10 repelling beads joined by 16 springs

Classical beads a to j move in a plane. Each of the springs ab, ah, ai, bc, bd, bi, cd, cj, de, ef, ej, fg, fh, fj, gh, gi has the energy r²/2, and each of the 45 pairs of beads adds 1/r, r being their distance. Springs can cross. Enclose the lowest energy E₀.

Bounds are rounded outwards (lower ones down, upper ones up), the best c down, and energies in other dimensions up. Unless stated otherwise, gaps come from the printed bounds, and shares of the gap are rounded so that they add up.

For any w > 0, 1/r ≥ m(w) − wr²/2 with m = (3/2)w^(1/3), and equality at w = 1/r³. Giving each pair a weight w leaves Σ m(w) plus a quadratic form in the positions, with the matrix Ω = L − L(w), where L is the springs' graph Laplacian and L(w) that of the weights. So Ω ⪰ 0 proves E₀ ≥ Σ m(w).

Equal weights. The degrees are 3, 4, 3, 3, 3, 4, 3, 3, 3, 3, and det(λ − L) = λ(λ − 1)(λ − 3)³(λ − 5)³(λ² − 7λ + 8). Its lowest nonzero root, 1, must cover the eigenvalue 10w of L(w), so w = 0.1 and E₀ ≥ 31.33.

Paths. There are 16, 20, 9 pairs at graph distances D = 1, 2, 3. Try w = c/D³. By Cauchy–Schwarz a pair's r² is at most D times the sum of r² along a shortest path, so it loads each spring there by c/D², shared equally among such paths. The loads, divided by c, are
ab ah bc bd bi cj de ef fg fh fj gi: 1 + 3/4 + (9/4)/9 = 2
ai cd ej gh: 1 + 1/4 = 1.25
Loads up to 1 keep Ω ⪰ 0, so c ≈ 0.5000. The unrounded c gives m ≈ 1.1906, 0.5953, 0.3969 and E₀ ≥ 34.52. Testing Ω directly allows c = 0.5639, for 35.93.

Free weights. E is convex in the Gram matrix of the beads, so its minimum in 9 dimensions is easy to find, and its unrounded distances give the best w, here rounded down.
pairs | D | r | w | m | r in 2D
ab bc bd bi ef fg fh fj | 1 | 1.325 | 0.43 | 1.1322 | 1.03–1.74
ah cj de gi | 1 | 1.352 | 0.404 | 1.1089 | 1.41–1.44
ai cd ej gh | 1 | 1.030 | 0.913 | 1.4552 | 0.87–0.88
ac ad ci di eg eh gj hj | 2 | 2.419 | 0.0706 | 0.6200 | 2.04–3.13
af be bg bh bj cf df fi | 2 | 2.159 | 0.0993 | 0.6946 | 1.62–2.48
ag ce dj hi | 2 | 1.700 | 0.203 | 0.8816 | 1.14–2.07
ae aj cg ch dg dh ei ij | 3 | 2.771 | 0.047 | 0.5413 | 1.75–3.43
bf | 3 | 2.151 | 0.1 | 0.6962 | 2.22
Ω has the diagonal 0.716, 1.783, 0.716, 0.716, 0.716, 1.783, 0.716, 0.716, 0.716, 0.716, and exact elimination finds only the positive pivots 0.716, 1.33, 0.510, 0.342, 0.1, 0.06, 0.01, 0.003, 0.0005. So E₀ ≥ 38.38. Weights of 14 digits (<0.01 s) give 38.39, and with the best of 150 descents in 2D,
38.39 ≤ E₀ ≤ 39.80.

Relative to the upper bound, the gap is 21% with equal weights, 13% with paths, 9.7% with the best c and 3.5% with free weights. The relaxed optimum spans 4 dimensions (numerically), with Σx² = 10.6, 5.97, 1.06, 1.06 along its principal axes. The trial has Σx² = 13.3, 7.19. Of the gap, from unrounded values, 2.7% is the quadratic form Ω, and the tangents lose 97.3%, led by the rows of ab (27.5%), ag (23.6%) and ae (13.3%). The best energies found in 1D (50.29) and in 3D (38.42) obey the same bound.